One electron on the bare nuclei of C₂H₄OS (SMILES O/C=C/S)

The 8 nuclei of C₂H₄OS are fixed by this idealized Z-matrix, in bohr and degrees:
O1
C2 O1 2.6
C3 C2 2.5 O1 122
S4 C3 3.25 C2 122 O1 180
H5 O1 1.85 C2 108 C3 180
H6 C2 2.05 O1 114 H5 0
H7 C3 2.05 C2 120 O1 0
H8 S4 2.55 C3 98 C2 180
One nonrelativistic electron in ℝ³ has H = −½Δ − Σ Zᵢ/rᵢ in atomic units. We enclose the deepest levels of this ion, C₂H₄OS³⁹⁺.

Bounds are rounded outwards (lower ones down, upper ones up). Percentages come from the printed numbers.

Near a nucleus Z, the other 7 attract by Φ + U₁ + U₂ + …, where the multipole Uₗ has the angular mean square (Mₗrˡ)²/(2l+1), so M₁ is the field. Its 1s level should be near e = −Z²/2 − Φ. Distances are shown rounded, but all sums use them unrounded.
S4: Φ = 8/7.48 + 6/5.04 + 6/3.25 + 1/8.66 + 1/5.47 + 1/4.58 + 1/2.55 ≈ 5.014, so e ≈ −133.014. The fields, 0.57 from C3, 0.24 from C2, 0.15 from H8, 0.14 from O1 and 3 more, combine to M₁ = 0.976; M₂ = 0.224 and M₃ = 0.072.

Cutting space into disjoint balls and their exterior, with Neumann conditions, lowers every level. For a nucleus alone in a ball of radius d, the slopes of hydrogen's regular s and p solutions at Zd give floors, in units of Z²: S (d = 1) has its first two levels above −0.501×256 and −0.126×256; O (d = 0.7) has no level under −0.503×64; C (d = 0.7) has no level under −0.522×36; H (d = 0.5) has no level under −3.056. In O1's ball the others attract by at most Σ Z/(distance − 0.7) ≈ 6/1.9 + 6/3.76 + 16/6.78 + 1/1.15 + 1/3.21 + 1/4.22 + 1/8.15, which rounds up to 8.7. The exterior's potential is harmonic, so it is lowest on some ball's surface. For each ball, here are that attraction, the floors under its first two levels, and the floor under the potential on its surface.
ball | others | first | second | surface
O1 | 8.7 | −40.9 | – | −20.2
C2 | 12.8 | −31.6 | – | −21.4
C3 | 13.3 | −32.1 | – | −21.9
S4 | 6.7 | −135.0 | −39.0 | −22.7
H7 (the worst H) | 12.0 | −15.1 | – | −14.0
So at most one level lies under ρ = −40.9, set by O1's first level, and the ground energy is at least −135, against −800 for the united atom. The balls tried give no ρ a full hartree above the 1s levels of C and O, so those aren't enclosed.

With that count, Temple's lower bound lies about σ²/(−40.9 − e) under the energy of a trial function with variance σ². A plain 1s has σ² ≈ M₁²/Z² + 9M₂²/2Z⁴ + 45M₃²/Z⁶. The factor 1 + Σ Uₗ(1/(lZ²) + r/((l+1)Z)), over l ≤ L, cancels those multipoles and gains about 9M₁²/4Z⁴ + 15M₂²/2Z⁶ + 525M₃²/8Z⁸.
S4: σ² ≈ 0.976²/256 + 0.224²/14564 + 0.072²/372827 ≈ 0.0037, and with every remainder bounded it is at most 0.0038, costing 0.0038/92.1 = 4.1×10⁻⁵. Polarizing gains 3.3×10⁻⁵ + 2.2×10⁻⁸ + 7.9×10⁻¹¹, and leaves σ² ≤ 3.7×10⁻⁶, 2.3×10⁻⁸, 7.9×10⁻⁹ for L = 1, 2, 3.

Temple's and Ritz's bounds take 0.1 s of interval arithmetic. The table has the level's enclosure without polarization, its widths before rounding as L grows, and the best enclosure.
level | near | L=0 | widths at L=1, 2, 3 | best | width/Φ
1 | S4 | [−133.013915, −133.013873] | 4×10⁻⁸, 2×10⁻¹⁰, 8×10⁻¹¹ | [−133.013906309, −133.013906308] | 2×10⁻⁸%

To more digits S4's e is in [−133.0138736, −133.0138735], so level 1 lies between 3.27×10⁻⁵ and 3.29×10⁻⁵ below it. The balls' −135 was 1.5% too low.